Lower bounds from smaller clusters, for charges (+3, −2, −1, −1, +1) of masses (10, 3, 2, 2, 1) in a plane

Five point charges move in a continuous plane, with H = Σ pᵢ²/2mᵢ + Σᵢ<ⱼ qᵢqⱼ/rᵢⱼ and ħ = 1. Particles 1 to 5 have charges +3, −2, −1, −1, +1 and masses 10, 3, 2, 2, 1. E is the bottom of the spectrum, at zero total momentum, with identical particles symmetric in space. Labels such as 12 name groups of particles. Bound E by splitting H.

Bounds are rounded outwards (lower ones down, upper ones up). Gaps, and percentages of them, come from the printed numbers.

If H is split into pieces, E is at least the sum of their ground energies. An attraction −g/r with kinetic energy νk²/2, where the momentum k is conjugate to the separation, has the ground energy −2g²/ν. An isolated pair has ν = 1/mᵢ + 1/mⱼ:
attracting pairs | g | ν | energy alone
12 | 6 | 13/30 | −166.2
13, 14 | 3 | 0.6 | −30
25 | 2 | 4/3 | −6
35, 45 | 1 | 1.5 | −4/3

Drop the repulsions (15, 23, 24, 34) and divide each particle's kinetic energy equally among its attractions. Rounded down, the pairs get ν₁₂ = 0.2; ν₁₃ = ν₁₄ = 0.2833; ν₂₅ = 0.5; ν₃₅ = ν₄₅ = 7/12, so E ≥ −2[36/0.2 + 2 × 9/0.2833 + 4/0.5 + 2 × 1/(7/12)] ≥ −509.94. Better, particle 1 gives all to 12; 2 gives all to 12; 3 gives all to 13; 4 gives all to 14; 5 gives 0.5 to 25, 0.25 to 35 and 0.25 to 45. Then ν₁₂ = 13/30; ν₁₃ = ν₁₄ = ν₂₅ = 0.5; ν₃₅ = ν₄₅ = 0.25, and E ≥ −2[36/(13/30) + 2 × 9/0.5 + 4/0.5 + 2 × 1/0.25] ≥ −270.16.

At zero total momentum p₁ can be eliminated, and any combination Σcₙpₙ with cⱼ − cᵢ = 1 (and c₁ = 0) is conjugate to the separation of i and j. A semidefinite program picks
k₁₂ = p₂ + 0.194p₃ + 0.194p₄ + 0.267p₅, ν₁₂ = 0.431
k₁₃ = 0.029p₂ + p₃ + 0.077p₄ + 0.172p₅, ν₁₃ = 0.56
k₁₄ = 0.029p₂ + 0.077p₃ + p₄ + 0.172p₅, ν₁₄ = 0.56
k₂₅ = −0.035p₂ + 0.047p₃ + 0.047p₄ + 0.965p₅, ν₂₅ = 0.654
k₃₅ = 0.003p₂ − 0.227p₃ + 0.026p₄ + 0.773p₅, ν₃₅ = 0.356
k₄₅ = 0.003p₂ + 0.026p₃ − 0.227p₄ + 0.773p₅, ν₄₅ = 0.356
To three decimals, Σνk² is 0.433p₂² + 0.6p₃² + 0.6p₄² + 1.098p₅² + 0.2p₂·p₃ + 0.2p₂·p₄ + 0.2p₂·p₅ + 0.199p₃·p₄ + 0.201p₃·p₅ + 0.201p₄·p₅, and twice the kinetic energy is 0.433p₂² + 0.6p₃² + 0.6p₄² + 1.1p₅² + 0.2p₂·p₃ + 0.2p₂·p₄ + 0.2p₂·p₅ + 0.2p₃·p₄ + 0.2p₃·p₅ + 0.2p₄·p₅. Unrounded, the latter minus the former is positive semidefinite. So E ≥ −2[36/0.431 + 2 × 9/0.56 + 4/0.654 + 2 × 1/0.356] ≥ −254.81.

A triple can also keep part of a repulsion. Each takes a positive part of the kinetic form, which fixes its three ν (rounded here, with their shares of the isolated values; the rest of each is spent in triples that lack that pair). Its energy is at least inf (hφ)/φ for its Hamiltonian h and any φ > 0 (Barta). Here log φ is a polynomial of 255 terms in compactified distances, and Bernstein expansions verify the infimum. With optimized shares:
123 (and likewise 124): potential −2.43/r₁₂ − 2.13/r₁₃ + 2/r₂₃, with ν₁₂ = 0.1752 (40%), ν₁₃ = 0.2753 (46%), ν₂₃ = 0.3000 (36%). Its pair 12 alone would have −67.41, and the triple is above −68.397.
134: potential −0.6/r₁₃ − 0.6/r₁₄ + 0.76/r₃₄, with ν₁₃ = 0.1978 (33%), ν₁₄ = 0.1978 (33%), ν₃₄ = 0.1895 (19%). Its pair 13 alone would have −3.640, and the triple is above −3.668.
125: potential −1.14/r₁₂ − 2/r₂₅ + 2.04/r₁₅, with ν₁₂ = 0.08289 (19%), ν₂₅ = 0.31857 (24%), ν₁₅ = 0.14915 (14%). Its pair 12 alone would have −31.36, and the triple is above −31.574.
135 (and likewise 145): potential −0.27/r₁₃ − 0.63/r₃₅ + 0.48/r₁₅, with ν₁₃ = 0.1191 (20%), ν₃₅ = 0.5056 (34%), ν₁₅ = 0.1774 (16%). Its pair 35 alone would have −1.570, and the triple is above −1.601.
345: potential −0.37/r₃₅ − 0.37/r₄₅ + 0.24/r₃₄, with ν₃₅ = 0.4770 (32%), ν₄₅ = 0.4770 (32%), ν₃₄ = 0.0128 (1.3%). Its pair 35 alone would have −0.574, and the triple is above −0.966.
No attraction goes to 235 or 245. So E ≥ −2 × 68.397 − 3.668 − 31.574 − 2 × 1.601 − 0.966 ≥ −176.21.

From above, 300 correlated Gaussians give E ≤ −172.72, in ball arithmetic. Relative to that energy:
pieces | E ≥ | gap | seconds
pairs, equal shares | −509.94 | 195% | –
pairs, tuned shares | −270.16 | 56% | –
pairs, mixed momenta | −254.81 | 48% | 0.05
triples | −176.21 | 2.0% | 210
Thus −176.21 ≤ E ≤ −172.72, from the row for triples. Triples close 96% of the gap that pairs leave.

The rest is uncertified. The triples' own trial energies add up to −175.06, so up to about 33% of their gap comes from bounding them, and the rest from the splitting. With the repulsions dropped, the best triples would give about −252. In the Gaussian state the repulsion is 6.24 (15), 24.0 (23, 24) and 2.86 (34), or 40% of the pairs' gap of 82.09. Each triple's mean in that state exceeds its bound. The last column is the loss, relative to |E|, of the best splitting without that triple and its copies.
triple | mean | excess, over all copies | loss without it
123 (×2) | −67.654 | 1.486 | 25%
134 | −3.201 | 0.467 | 0.93%
125 | −31.109 | 0.465 | 5.0%
135 (×2) | −1.264 | 0.674 | 1.2%
345 | −0.585 | 0.381 | under 0.5%

The relaxations' optimal ⟨1/r⟩, beside the Gaussian state's:
pairs | coupling | pairs' optimum | triples' optimum | Gaussians
12 | −6 | 55.7 | 55 | 54.9
13, 14 | −3 | 21.4 | 7.1 | 6.63
15 | +3 | dropped | 1.7 | 2.08
23, 24 | +2 | dropped | 5.9 | 6.01
25 | −2 | 12.2 | 2.1 | 2.11
34 | +1 | dropped | 1.9 | 2.86
35, 45 | −1 | 11.2 | 3.3 | 2.46